16 electrons with spin and two valleys in a two-dimensional parabolic dot

N = 16 electrons with spin and two valleys have H = Σ½(pᵢ² + rᵢ²) + ΣV(rᵢⱼ) on ℝ², in oscillator units, with V = 0.25/r for each of 120 pair distances r. E is the ground-state energy.

Bounds are rounded outwards (lower ones down, upper ones up). Gaps come from the printed numbers.

Filling shells gives 4 × 1 + 8 × 2 + 4 × 3 = 32 for V = 0, of which 31 is internal. Keeping fractions x of the internal kinetic energy and y of the trap leaves 31√(xy).

Tangent: convexity in r² gives 1/r ≥ 3/(2 × 2.25) − r²/(2 × 2.25³). Over 120 pairs that uses 16 × 0.25/2.25³ = 0.35117 of the trap, so E ≥ 1 + 31√0.64883 + 45/2.25, at least 45.97.

Pairs: give them 0.15 of the kinetic energy and 0.47 of the trap, as 0.3p²/16 + 0.47r²/32 + 0.25/r each. Its levels are certified to be at least 0.2121 if even and 0.2169 if odd, and the Young diagram [4⁴] allows the most even pairs, (120 + 0)/2 = 60. So E ≥ 1 + 31√(0.85 × 0.53) + 60 × 0.2121 + 60 × 0.2169 ≥ 47.54. Giving them everything, as Hall and Post do, yields 44.95.

Onsager: centre a countercharge 16 on the centre of mass, ρ = 0, with surface density ∝ √(2.95² − ρ²). In the plane its potential is at least 12π(1 − ρ²/17.405)/2.95, and its self-energy is 76.8π/2.95. Spreading each electron on a sphere of radius 2.95/√48 costs at most √48/2.95. As field energy is positive, ΣV + 0.36712 × ½Σρᵢ² ≥ 0.25 × (122.682 − 37.577) up to rounding, so E ≥ 1 + 31√0.63288 + 21.276, at least 46.93.

From above, average the C(12, 4) determinants of least quanta at internal frequency Ω. By relative quanta q, with 1/r in units of √(πΩ/2):
q | pairs | ⟨1/r⟩ | product
0 | 1629/44 | 1 | 37.0227
1 | 565/11 | 1/2 | 25.6818
2 | 423/22 | 1/2 | 9.6136
3 | 125/11 | 3/8 | 4.2614
4 | 45/44 | 3/8 | 0.3835
The sum is 76.9630, so the energy is 1 + 15.5(Ω + 1/Ω) + 24.1147√Ω, and Ω = 0.72 gives E ≤ 54.15.

Relative to the shift 54.15 − 32, the gaps are 37% for the tangent, 30% for pairs and 33% for Onsager, so 47.54 ≤ E ≤ 54.15.

For other N:
N | free | tangent point | tangent bound | radius | Onsager | Ω | upper
8 | 12 | 1.95 | 15.78 | 2.65 | 15.34 | 0.77 | 18.15
15 | 29 | 2.2 | 41.43 | 2.9 | 42.10 | 0.73 | 48.75
17 | 35 | 2.3 | 50.60 | 3 | 51.89 | 0.72 | 59.70
32 | 88 | 2.7 | 136.91 | 3.45 | 147.17 | 0.68 | 164.75